Model of an ion on a combination sideband and a blue sideband with a Stark term and a Kerr term: bounds on ⟨σz⟩

A doublet (σz = ±1, σ₊ = σ₋† = |↑⟩⟨↓|) couples to untruncated oscillators a and b. In units of a's quantum,
H = a†a + b†b + 2.5σz + 0.5σz a†a + 0.5a†²a² + 0.25(abσ₊ + a†b†σ₋) + 1.5(a†σ₊ + aσ₋).
Enclose ⟨σz⟩ in the lowest of the states that H connects to |0,0,↓⟩ (no quanta in a, none in b).

Bounds are rounded outwards (lower ones down, upper ones up), and pivots are rounded down. Widths come from the printed numbers.

abσ₊ annihilates |0,0,↓⟩, and a†σ₊ and a†b†σ₋ alternately generate |0,0,↓⟩, |1,0,↑⟩, |2,1,↓⟩, |3,1,↑⟩, |4,2,↓⟩, …. In this chain d(n) = ⟨n|H|n⟩ and β(n) = ⟨n−1|H|n⟩², counting sites from 0.
|2j,j,↓⟩: d(2j) = 2j + j − 2.5 − 0.5(2j) + 0.5(2j)(2j−1) = 2j² + j − 2.5, β(2j) = 0.0625j(2j).
|2j+1,j,↑⟩: d(2j+1) = (2j+1) + j + 2.5 + 0.5(2j+1) + 0.5(2j+1)(2j) = 2j² + 5j + 4, β(2j+1) = 2.25(2j+1).
Thus d = −2.5, 4, 0.5, 11, 7.5, 22, 18.5, 37, … and β = 0, 2.25, 0.125, 6.75, 0.5, 11.25, 1.125, 15.75, ….

The lowest state is a trial state for H + εσz, whose lowest level therefore obeys E(ε) ≤ E(0) + ε⟨σz⟩. So E(0) is needed from above, and E(±ε) from below. The state ψ = (200, −44, 5, −1) has Σψ² = 41962 and Σdψ² = −100000 + 7744 + 12.5 + 11 = −92232.5, and the links subtract 2(8800√2.25 + 220√0.125 + 5√6.75) ≥ 26581.5, so ⟨H⟩ ≤ (−92232.5 − 26581.5)/41962 ≤ −2.8314. Its own value of σz, (−40000 + 1936 − 25 + 1)/41962 ≈ −0.908, is no bound.

For ε = 0.05, d(2j) = 2j² + j − 2.55 and d(2j+1) = 2j² + 5j + 4.05. For any weight q > 0, a link can lower the energy by at most qψ(n)² + (β/q)ψ(n−1)², by a completed square. So H ≥ diag R, with R(n) = d(n) − q(n) − β(n+1)/q(n+1) and q(0) = 0. The weights q(2j) = 1.25(2j) and q(2j+1) = 4(2j+1) give
R(2j) = 2j² + j − 2.55 − 1.25(2j) − 0.5625 = 2j² − 1.5j − 3.1125,
R(2j+1) = 2j² + 5j + 4.05 − 4(2j+1) − 0.05(j+1) = 2j² − 3.05j.
Beyond site 3, R(n) ≥ R(4) = 1.8875 ≥ x = −2.877, so there the pivots of H − x, eliminated inwards by p(n) = d(n) − x − β(n+1)/p(n+1), are at least q(n). From q(4) = 5, rounding down:
p(3): 13.927 − 0.5/5 → 13.827
p(2): 3.327 − 6.75/13.827 → 2.8388
p(1): 6.927 − 0.125/2.8388 → 6.8829
p(0): 0.327 − 2.25/6.8829 → 0.0001
All are positive, so E(0.05) ≥ −2.877.

For ε = −0.05, d(2j) = 2j² + j − 2.45 and d(2j+1) = 2j² + 5j + 3.95. The same q gives R(2j) = 2j² − 1.5j − 3.0125 and R(2j+1) = 2j² − 3.05j − 0.1. Beyond site 3, R(n) ≥ R(5) = 1.8 ≥ x = −2.7864, and from q(4) = 5:
p(3): 13.7364 − 0.5/5 → 13.6364
p(2): 3.3364 − 6.75/13.6364 → 2.8414
p(1): 6.7364 − 0.125/2.8414 → 6.6924
p(0): 0.3364 − 2.25/6.6924 → 0.0001
So E(−0.05) ≥ −2.7864.

Hence ⟨σz⟩ ≥ (−2.877 + 2.8314)/0.05 = −0.912 and ⟨σz⟩ ≤ (−2.8314 + 2.7864)/0.05 = −0.9. With more digits in the energies:
last site kept | ε | lower | upper | width/range of σz
1 | ±0.1 | −0.933 | −0.880 | 0.027
1 | ±0.01 | −1.14 | −0.67 | 0.24
1 | ±0.001 | −3.23 | 1.41 | 2.3
3 | ±0.1 | −0.9094 | −0.9043 | 0.0026
3 | ±0.01 | −0.9074 | −0.9063 | 5.5e-4
3 | ±0.001 | −0.9095 | −0.9043 | 0.0026
5 | ±0.1 | −0.9094 | −0.9043 | 0.0026
5 | ±0.01 | −0.90714 | −0.90663 | 2.6e-4
5 | ±0.001 | −0.906915 | −0.906864 | 2.6e-5

The curvature −E″(0) ≈ 0.050 adds about 0.050|ε| to the width at small ε, while errors in the energies are divided by |ε|. From the row with last site 5 and ε = ±0.001, −0.906915 ≤ ⟨σz⟩ ≤ −0.906864.